Temple's inequality for a Coulomb-plus-quadratic potential in five dimensions

(a) A particle in five dimensions has H = −∇² + V with V = 2r² − 6/r (ħ²/2m = 1). E₀ is its lowest energy with angular momentum ℓ = 1. Enclose E₀ from the mean and variance of H in simple states, with a proved bound on the next level.
(b) As in (a), with V = 4r² − 6/r.

Bounds are rounded outwards (lower ones down, upper ones up), ρ is rounded down, and energy variances are rounded up. Gaps and percentages come from the rounded numbers as printed.

(a) Writing ψ = rYf(r), with Y a spherical harmonic, makes f a radial function in 7 dimensions, with ∇²f = f″ + 6f′/r and weight r⁶.

Let E₁ be the next level in this sector. The isotonic potential V₀ = 49r²/25 − 84/(25r²) has levels eₙ = (7/5)(4n + 27/5). Since
  r²(V − V₀ + 11/4) = r⁴/25 + 11r²/4 − 6r + 84/25 = (75/28)(r − 28/25)² + r⁴/25 + r²/14 ≥ 0
min–max gives E₁ ≥ 329/25 − 11/4 = 1041/100.

If E₁ ≥ ρ, then (H − E₀)(H − ρ) ≥ 0, so a state of mean energy η < ρ and variance σ² gives Temple's bounds η − σ²/(ρ − η) ≤ E₀ ≤ η. Take ρ = 31/3.

For f = φ = e^(−5r/2), (H + 25/4)f = (2r² + 9/r)φ. Averaging over the normalized φ², ⟨rⁿ⁺¹⟩/⟨rⁿ⟩ = (n + 7)/5, so ⟨1/r²⟩ = 5/6, ⟨1/r⟩ = 5/6, ⟨r⟩ = 7/5, ⟨r²⟩ = 56/25 and ⟨r⁴⟩ = 1008/125. Then
  (f, (H + 25/4)f) = ⟨2r² + 9/r⟩ = 112/25 + 15/2 = 599/50
  ‖(H + 25/4)f‖² = ⟨4r⁴ + 36r + 81/r²⟩ = 4032/125 + 252/5 + 135/2 = 37539/250
so η = −25/4 + 599/50 = 573/100 and σ² = 37539/250 − (599/50)² < 6.64. Thus E₀ ≥ 573/100 − 6.64/(31/3 − 573/100) > 4.28.

So 4.28 ≤ E₀ ≤ 5.73, a gap of 23% of the kinetic energy (6.36). Numerically (uncertified) E₀ ≈ 5.296. On the same scale the lower bound misses it by 16%, and the upper by 6.8%. Weinstein's η − σ, which is first order in σ, gives only E₀ ≥ 3.15 for this state.

(b) The isotonic potential V₀ = 4r² − 4/r² has levels eₙ = 2(4n + 5). Since
  r²(V − V₀ + 9/4) = 9r²/4 − 6r + 4 = (9/4)(r − 4/3)² ≥ 0
min–max gives E₁ ≥ 18 − 9/4 = 63/4.

Take ρ = 63/4.

For f = φ = e^(−3r), (H + 9)f = (4r² + 12/r)φ. Averaging over the normalized φ², ⟨rⁿ⁺¹⟩/⟨rⁿ⟩ = (n + 7)/6, so ⟨1/r²⟩ = 6/5, ⟨1/r⟩ = 1, ⟨r⟩ = 7/6, ⟨r²⟩ = 14/9 and ⟨r⁴⟩ = 35/9. Then
  (f, (H + 9)f) = ⟨4r² + 12/r⟩ = 56/9 + 12 = 164/9
  ‖(H + 9)f‖² = ⟨16r⁴ + 96r + 144/r²⟩ = 560/9 + 112 + 864/5 = 15616/45
so η = −9 + 164/9 = 83/9 and σ² = 15616/45 − (164/9)² = 6064/405. Thus E₀ ≥ 83/9 − (6064/405)/(63/4 − 83/9) = 8141/1175 > 6.92.

So 6.92 ≤ E₀ ≤ 9.23, a gap of 27% of the kinetic energy (8.60). Numerically (uncertified) E₀ ≈ 8.590. On the same scale the lower bound misses it by 19%, and the upper by 7.4%. Weinstein's η − σ, which is first order in σ, gives only E₀ ≥ 5.35 for this state.